The transverse-field Ising model on an 8-site fragment of the kagome lattice, at Γ = 1

With Pauli matrices on 8 sites, H = C − Γ Σ Xᵢ and C = Σ J ZᵢZⱼ over 10 bonds:
J = 1 on 1–3, 1–4, 2–5, 3–4, 4–5, 4–6, 5–6, 6–7, 6–8, 7–8
Bound the lowest energy E₀.

Bounds are rounded outwards (lower ones down, upper ones up), and the values g(b) are rounded down before they are summed. Errors come from the printed bounds.

C is least, −4, in 54 configurations, such as {1,2,6} down, which frustrates 3–4, 4–5, 7–8. So −4 − 8×1 = −12 ≤ E₀ ≤ −8, the energy with every X = 1. Give each site half of its bonds' energy, of size at most ½Σ|J|. Xᵢ anticommutes with that, so E₀ ≥ −√(1² + 0.5²) − 4×√(1² + 1²) − √(1² + 1.5²) − 2×√(1² + 2²) ≥ −13.050. That ignores frustration. Sharing out only 0.3C, and bounding the rest by C's minimum, E₀ ≥ −0.7×4 − √(1² + 0.15²) − 4×√(1² + 0.3²) − √(1² + 0.45²) − 2×√(1² + 0.6²) ≥ −11.417.

No off-diagonal element is positive, so E₀ ≥ min Hψ/ψ over configurations, for any ψ > 0 (Barta). Take ψ = r^(C/2) with r = 0.71. If flipping site i raises C by 2bᵢ, then Hψ/ψ = Σ g(bᵢ) with g(b) = −b/2 − 0.71ᵇ, which is at least −2.255 at b = 4, −1.858 at 3, −1.505 at 2, −1.21 at 1, −1 at 0, −0.909 at −1, −0.984 at −2, −1.294 at −3, −1.936 at −4. The worst configuration at each value of C:
C | configurations | down spins of the worst | Hψ/ψ
−4 | 54 | {1,2,6} | g(4) + g(2) + 2g(1) + 4g(0) ≥ −10.18
−2 | 54 | {1,6} | g(4) + g(2) + 4g(0) + 2g(−1) ≥ −9.578
0 | 54 | {2,4} | g(4) + 2g(1) + 2g(0) + 3g(−2) ≥ −9.627
2 | 54 | {1,7} | 2g(2) + 2g(0) + g(−1) + 2g(−2) + g(−3) ≥ −9.181
4 | 18 | {1,2} | g(2) + g(1) + g(0) + g(−1) + 3g(−2) + g(−4) ≥ −9.512
6 | 18 | {1} | g(2) + g(0) + g(−1) + 3g(−2) + g(−3) + g(−4) ≥ −9.596
8 | 2 | {2} | g(1) + g(−1) + 4g(−2) + 2g(−4) ≥ −9.927
10 | 2 | {} | g(−1) + 4g(−2) + g(−3) + 2g(−4) ≥ −10.011
So Barta's bound is E₀ ≥ −10.18.

The eigenvector certifies −9.67440 ≤ E₀ ≤ −9.67439. It has mean X ≈ 0.87, and weight ≈ 0.62 on the 54 minima of C. Optimized Barta and Rayleigh bounds, with sizes counted after symmetry, and errors from that upper end relative to the 1.67439 that it gains below −8:
  log ψ ∝ C (1 parameter): −10.169 (30%) and −9.647 (1.6%)
  a weight per bond (5 parameters): −9.965 (17%) and −9.656 (1.1%)
  + ZᵢZⱼ at distance 2 (8 parameters): −9.783 (6.5%) and −9.6726 (0.11%)
  + all ZᵢZⱼ (10 parameters): −9.755 (4.8%) and −9.67339 (0.060%)
  + any function of each bᵢ (13 parameters): −9.693 (1.1%) and −9.67427 (<0.01%)
Minimizing ⟨H⟩ subject only to ⟨O†O⟩ ≥ 0 needs no enumeration. It gives −9.853 (11%; 34 moments) with O spanned by 1 and single Paulis, −9.853 (11%; 63 moments) with bond ZZ too and −9.6755 (0.066%; 274 moments, 0.1 s) with all bond strings.

The two simple lower bounds at other fields, each retuned, with wC shared out among the sites and the rest bounded by C's minimum:
Γ | w | anticommutation ≥ | r | Barta ≥ | E₀ ≤
0.25 | 0.1 | −5.87 | 0.5 | −5.33 | −5.07
3 | 0.95 | −26.25 | 0.863 | −25.08 | −24.72
10 | 1 | −80.72 | 0.953 | −80.40 | −80.23